The monomer–dimer gas on a three-dimensional net with coordination 5 and 6

The infinite net has sites A, B, C and D in each cell (r₁,r₂,r₃). The bonds are A–A(0,0,1), A–B, A–B(1,0,0), A–C(0,−1,0), B–B(0,0,1), B–D, B–D(0,0,−1), C–C(0,0,1), C–D, C–D(1,0,−1), D–D(0,0,1) and their translates, where a bare letter means cell 0. Dimers cover bonds, no two sharing a site, with activity z = 1/2. Bound the pressure p = lim (ln Z)/N per site.

Bounds are rounded outwards (lower ones down, upper ones up). Gaps and percentages come from the printed numbers.

By Heilmann–Lieb the matching polynomial's roots are real, with squares x ≤ 4(6 − 1) = 20. So p is the mean of g(x) = ½ ln(1 + (1/2)x), whose derivatives alternate in sign. By Godsil, ⟨xᵏ⟩ counts closed walks of length 2k on the tree of self-avoiding paths.

From A or C, the paths of 1, 2, … steps number 5, 22, 102, 446, 1918, and the closed walks of 2, 4, … steps 5, 5² + 3×4 + 2×5 = 47, 5³ + 2×5×22 + 3×4² + 2×5² + 102 = 545, then 7037 and 96913.
From B or D, the paths of 1, 2, … steps number 6, 28, 120, 510, 2190, and the closed walks of 2, 4, … steps 6, 6² + 2×4 + 4×5 = 64, 6³ + 2×6×28 + 2×4² + 4×5² + 120 = 804, then 10918 and 155218.
With two rings of 3 bonds per cell, the mean first departs from that on the tree of all non-reversing paths at k = 3: 1355/2 − 6×2/4 = 1349/2.

For k = 0, 1, …, the moments mₖ = ⟨xᵏ⟩ begin 1, 11/2, 111/2, 1349/2, 17955/2, 252131/2, 3667233/2, 54679447/2. The means of (20 − x)xᵏ begin 29/2, 109/2, 871/2, 9025/2, 106969/2, 1375387/2.

A Gauss, Radau or Lobatto rule replaces the spectrum by a few weighted nodes with the same moments up to order K, fixing none, one or both ends of x's range as nodes. The others are the roots of a polynomial that is orthogonal under the weight which vanishes at those ends. The rule integrates a Hermite interpolant of g, whose remainder has one sign, so rules with a node at 0 give lower bounds and the others upper bounds.
K = 1: Lobatto gives (29/40) g(0) + (11/40) g(20), so p ≥ 0.329.
   Gauss gives g(11/2), so p ≤ 0.661.
K = 2: Radau gives (101/222) g(0) + (121/222) g(111/11), so p ≥ 0.490.
   Radau gives (841/942) g(109/29) + (101/942) g(20) ≈ 0.472 + 0.129, so p ≤ 0.601.
K = 3: Lobatto gives 0.3840 g(0) + 0.56793 g(871/109) + 0.04809 g(20) ≈ 0 + 0.4568 + 0.0577, so p ≥ 0.514.
   Gauss, from the roots of 101x² − 1477x + 2518, gives 0.6696 g(1.970) + 0.3304 g(12.65) ≈ 0.230 + 0.329, so p ≤ 0.559.
K = 4: Radau, from the roots of 1259x² − 23883x + 86602, gives 0.2901 g(0) + 0.4890 g(4.883) + 0.2209 g(14.09) ≈ 0 + 0.302 + 0.230, so p ≥ 0.532.
   Radau, from the roots of 6689x² − 83393x + 112542, gives 0.5998 g(1.540) + 0.37776 g(10.927) + 0.02242 g(20) ≈ 0.1712 + 0.3525 + 0.0269, so p ≤ 0.551.
K = 5: Lobatto, from the roots of 37514x² − 633141x + 1953229, gives 0.2599 g(0) + 0.4639 g(4.063) + 0.26565 g(12.814) + 0.01055 g(20) ≈ 0 + 0.25725 + 0.26597 + 0.01265, so p ≥ 0.5358.
   Gauss, from the roots of 50240x³ − 1171239x² + 6646663x − 5439762, gives 0.4815 g(0.9808) + 0.3601 g(7.386) + 0.1584 g(14.95) ≈ 0.0961 + 0.2784 + 0.1693, so p ≤ 0.5438.
K = 6: Radau, from the roots of 906627x³ − 25056764x² + 194319714x − 367854673, gives 0.2127 g(0) + 0.39606 g(2.8040) + 0.2718 g(9.339) + 0.11946 g(15.495) ≈ 0 + 0.1735 + 0.2358 + 0.1295, so p ≥ 0.5388.
   Radau, from the roots of 10152983x³ − 215864896x² + 1083525716x − 748850007, gives 0.4417 g(0.8199) + 0.3576 g(6.413) + 0.1957 g(14.03) + 0.004951 g(20) ≈ 0.0759 + 0.2569 + 0.2037 + 0.0059, so p ≤ 0.5424.

Gaps are relative to the last row's midpoint, p ≈ 0.540, and K = 9 is skipped.
K | p ≥ | p ≤ | gap/p
6 | 0.5388 | 0.5424 | 0.67%
7 | 0.5395 | 0.5411 | 0.30%
8 | 0.54008 | 0.54080 | 0.13%
10 | 0.54032 | 0.54049 | 0.031%
11 | 0.540352 | 0.540426 | 0.014%
These rules and 11 exact moments took 1 s. The Mayer series begins 11/8 − 111/32 + 1349/96 − 17955/256 ≈ −58.18, with growing terms. At K = 8, knowing only x ≤ 40 gives p ≤ 0.54095, and having no ceiling p ≤ 0.54107, which multiply the gap by 1.2 and 1.4.

The covered share of the sites is ρ = ⟨zx/(1 + zx)⟩. Its derivatives in x alternate too, and the rules without the top node are Padé approximants. These are the first few.
ρ ≤ 11z/(2 + 11z) ≤ 0.7334
ρ ≥ 121z/(22 + 222z) ≥ 0.4548
ρ ≤ (1111z + 5036z²)/(202 + 2954z + 5036z²) ≤ 0.6176
ρ ≥ (13849z + 122964z²)/(2518 + 47766z + 173204z²) ≥ 0.5403
ρ ≤ (552640z + 7306989z² + 10879524z³)/(100480 + 2342478z + 13293326z² + 10879524z³) ≤ 0.5816
K = 11 gives 0.56768 ≤ ρ ≤ 0.56826. The Bethe approximation, which ignores rings, gives p ≈ 0.54065, and that lies 0.041% of p above the upper bound.